³⁷Ar in the d3/2–f7/2 shell model with a contact force, spin 1/2

³⁷Ar is modelled as two protons and three neutrons outside an inert ³²S core, in the finite basis of the orbits 0d3/2 and 0f7/2 at ε = 0 and 2.9 MeV. They interact only through the contact force −C b³ δ(r₁ − r₂), for oscillator orbitals of length b, with C = 100 MeV for pairs of isospin 0 and 80 MeV for isospin 1. Bound E, the lowest of the 69 levels with spin I = 1/2 and either parity.

Bounds are rounded outwards (lower ones down, upper ones up). Gaps come from the printed numbers.

Diagonal elements of the interaction V, in MeV:
d3/2–d3/2, J = 0…3: −2.67, −2.00, −0.53, −2.00
d3/2–f7/2, J = 2…5: −4.49, −1.50, −1.00, −1.90 (T = 0) and 0, −0.40, 0, −1.27 (T = 1)
f7/2–f7/2, J = 0…7: −3.89, −2.55, −0.93, −1.20, −0.45, −1.14, −0.23, −1.98
Between J = 0 pairs in d3/2, f7/2, V ≈ [−2.67, −2.96; −2.96, −3.89].

Average over all determinants of protons (d3/2)², neutrons (d3/2)³. Pair counts times means of the unrounded V, isospin 0 then 1, are 3.75·(−2.000) + 6.25·(−0.889) for d3/2–d3/2. With Σε = 0, this centroid, taken without regard to spin, is −13.06.

H is the sum over 10 pairs of V + (ε₁ + ε₂)/4, whose lowest eigenvalues, with their (J, T), are at least −5.520 (0⁺, 1), −3.765 (2⁻, 0), −3.412 (1⁺, 0) and −2.159 (3⁺, 0). So E ≥ 10·(−5.520) ≥ −55.20. By Sasaki's bound one pair state holds at most (5 − 1)/2 = 2 pairs, so filling the multiplets gives E ≥ 6·(−5.520) + 4·(−3.765) ≥ −48.18.

Minimizing ⟨H⟩ over two-body density matrices that obey necessary conditions gives a lower bound. Coupled to good angular momentum, the matrix has 24 entries, with ⟨I²⟩ = 3/4 and ⟨T²⟩ ≥ 3/4. D, Q and G require ⟨O†O⟩ ≥ 0 for O = aa, a†a† and a†a, and T1 and T2 require ⟨O†O + OO†⟩ ≥ 0 for a†a†a† and a†a†a, in blocks labelled by the rank, parity and isospin of O. Where a row's optimum clearly violates a block not yet imposed, one is named.
conditions | blocks, largest size | E ≥ | gap | violated eigenvalue | time
D | 16, 2 | −40.96 | 1077% | G(1⁺, 0): −0.93 | 10 ms
DQ | 32, 2 | −40.96 | 1077% | G(1⁺, 0): −0.93 | 20 ms
DG | 40, 2 | −24.51 | 383% | T2(3/2⁺, 1/2): −0.054 | 30 ms
DQG | 56, 2 | −24.51 | 383% | T2(3/2⁺, 1/2): −0.054 | 50 ms
+T1 | 89, 7 | −24.51 | 383% | T2(3/2⁺, 1/2): −0.054 | 90 ms
+T2 | 128, 20 | −22.47 | 297% | – | 0.2 s
From above, diagonalization in the better parity sector (684 states, 0.1 s) gives −15.43. So −22.47 ≤ E ≤ −15.43 MeV, with the lower bound from the +T2 row, whose own certificate isn't printed. Gaps to that upper bound are shares of 2.37 MeV, the trial state's gain below the centroid.

In the trial state, the DQG certificate's squares make up its gap of 9.08 MeV (G 75%, D 25%). Of its 24 G blocks, these matter most. Listed, from unrounded values, are the lowest eigenvalue at the DQ optimum, the MeV lost if the block is dropped, its squares' value in the trial state, and the main transitions in its leading square.
block | eigenvalue | loss | value | transitions
(1⁺, 0) | −0.93 | 1.1 | 0.16 | 97% d3/2→d3/2
(3⁺, 0) | −0.93 | 1.1 | 2.60 | 70% f7/2→f7/2, 30% d3/2→d3/2
(2⁻, 0) | −0.38 | 1.0 | 1.57 | 88% f7/2→d3/2, 12% d3/2→f7/2
(4⁻, 0) | −0.38 | 0.57 | 0.98 | 85% f7/2→d3/2, 15% d3/2→f7/2
(2⁻, 1) | 0.02 | 0.18 | 0.44 | 85% f7/2→d3/2, 15% d3/2→f7/2
(5⁺, 0) | −0.14 | 0.15 | 0.19 | 100% f7/2→f7/2
(5⁻, 0) | −0.38 | 0.095 | 0.25 | 76% f7/2→d3/2, 24% d3/2→f7/2
(3⁻, 0) | −0.38 | 0.048 | 0.64 | 81% f7/2→d3/2, 19% d3/2→f7/2

The orbits' occupations (uncertified), and the number of pairs in the fullest J = 0 isotriplet:
optimum | d3/2 | f7/2 | pairs
DQ | 2.48 | 2.52 | 7.37
DQG | 3.36 | 1.64 | 2.41
+T1 | 3.36 | 1.64 | 2.41
+T2 | 3.71 | 1.29 | 2.37
diagonalization | 4.28 | 0.72 | 0.73

With ⟨H⟩ ≤ −15.43 added, the last rung proves that the lowest state has, on average, 1.19 to 5.00 nucleons in d3/2 and 0.00 to 3.81 in f7/2.